The order of the low levels of two electrons on charges 1/2, 3/2 and 1/2 (line, R = 3 bohr)

Two electrons move in the continuum around fixed point charges: X(1), X(2) and X(3) lie on a line in that order, with spacing R, where R = 3. In atomic units Ĥ = h₁ + h₂ + 1/r₁₂, with h = −∇²/2 − (1/2)/r_X(1) − (3/2)/r_X(2) − (1/2)/r_X(3). Energies omit the Coulomb energy among the centres, 2·(3/4)/3 + (1/4)/6 ≈ 0.542. The point group is D∞h, of whose rotations about the z axis only multiples of 45° are used to sort the states. Levels are numbered 1¹Σg⁺, 2¹Σg⁺, … in each sector. How much of their order can be proved?

Bounds are rounded outwards (lower ones down, upper ones up). Gaps come from the printed numbers.

The states of h below −0.157 are counted by the eigenvalues above 1 of its Birman–Schwinger kernel. Expanding that in 1518 Sturmians, with a bound on the rest, shows that eigenvalue number 31 is at most 0.946, so there are only 30: 6×σg + 4×σu + 4×πu + 2×πg + 2×δg + δu + φu. Gaussian orbitals |i⟩ approximate those, and 2×σu + 3×σg + 2×πu + πg + δg more allow for correlation. Bounds on their residuals prove h ≥ Σ eᵢ|i⟩⟨i| − 0.157(1 − P), where P projects on all 43. These are the main ones used below, with their radius about the centre of charge, their mean inverse distance from each kind of centre (which shows where they sit) and their e:

orbital | √⟨r²⟩ | ⟨1/r_X(1)⟩ | ⟨1/r_X(2)⟩ | e
1σg | 1.16 | 0.34 | 1.50 | −1.4592
1σu | 3.03 | 0.45 | 0.42 | −0.6782
2σg | 3.53 | 0.40 | 0.45 | −0.5989
1πu | 3.07 | 0.27 | 0.43 | −0.5460

Without repulsion a configuration has its bare energy, the sum of its e. A state with an electron outside P is only known to lie above −1.4592 − 0.157 = −1.6162, a ceiling on every bound from these orbitals. Bazley's projection restores part of the repulsion: by Cauchy–Schwarz, 1/r₁₂ is at least the operator that is (Q r₁₂ Q)⁻¹ on a set Q of configurations and 0 elsewhere, so that replacement lowers every level. Here Q holds all 1849 products, and the true Ĥ in the same space gives upper bounds (26 s). Each gap is relative to the level's distance below the one-electron ion at −1.459.

level | leading configuration (uncertified) | its bare energy | lower | upper | gap
1¹Σg⁺ | (1σg)² 85% | −1.4592 − 1.4592 = −2.9184 | −2.171 | −2.129 | 6.3%
1³Σu⁺ | 1σg 1σu 91% | −1.4592 − 0.6782 = −2.1374 | −1.803 | −1.799 | 1.2%
1¹Σu⁺ | 1σg 1σu 84% | −1.4592 − 0.6782 = −2.1374 | −1.778 | −1.772 | 1.9%
1³Σg⁺ | 1σg 2σg 91% | −1.4592 − 0.5989 = −2.0581 | −1.762 | −1.757 | 1.7%
2¹Σg⁺ | 1σg 2σg 63% | −1.4592 − 0.5989 = −2.0581 | −1.715 | −1.699 | 6.7%
1³Πu | 1σg 1πu 78% | −1.4592 − 0.5460 = −2.0052 | −1.682 | −1.678 | 1.8%
1¹Πu | 1σg 1πu 66% | −1.4592 − 0.5460 = −2.0052 | −1.666 | −1.662 | 2.0%

The same calculation puts every other level at −1.617 or above, so exactly 3·1 + 1·2 + 2·3 + 1·6 = 17 states lie lower, counting each level's spin and spatial degeneracy. The proved order is 1¹Σg⁺ < 1³Σu⁺ < 1¹Σu⁺ < 1³Σg⁺ < 2¹Σg⁺ < 1³Πu < 1¹Πu.

Separate Temple–Lehmann bounds with correlated Gaussians narrow 1¹Σg⁺ to [−2.13490202, −2.13489540], 1³Σu⁺ to [−1.80005501, −1.80004695] and 1¹Σu⁺ to [−1.7736914, −1.7736810].

Where one configuration makes up at least half of both a triplet and a singlet of the same symmetry, the best of these enclosures test Hund's rule. The means are those of the pure configuration in each spin:

configuration | levels | ⟨r₁₂⟩ | ⟨1/r₁₂⟩ | singlet − triplet | lower level
1σg 1σu | 1³Σu⁺, 1¹Σu⁺ | 3.14, 2.89 | 0.372, 0.438 | [0.02635555, 0.02637401] | triplet
1σg 2σg | 1³Σg⁺, 2¹Σg⁺ | 3.51, 3.43 | 0.326, 0.414 | [0.042, 0.063] | triplet
1σg 1πu | 1³Πu, 1¹Πu | 3.13, 2.90 | 0.381, 0.450 | [0.012, 0.020] | triplet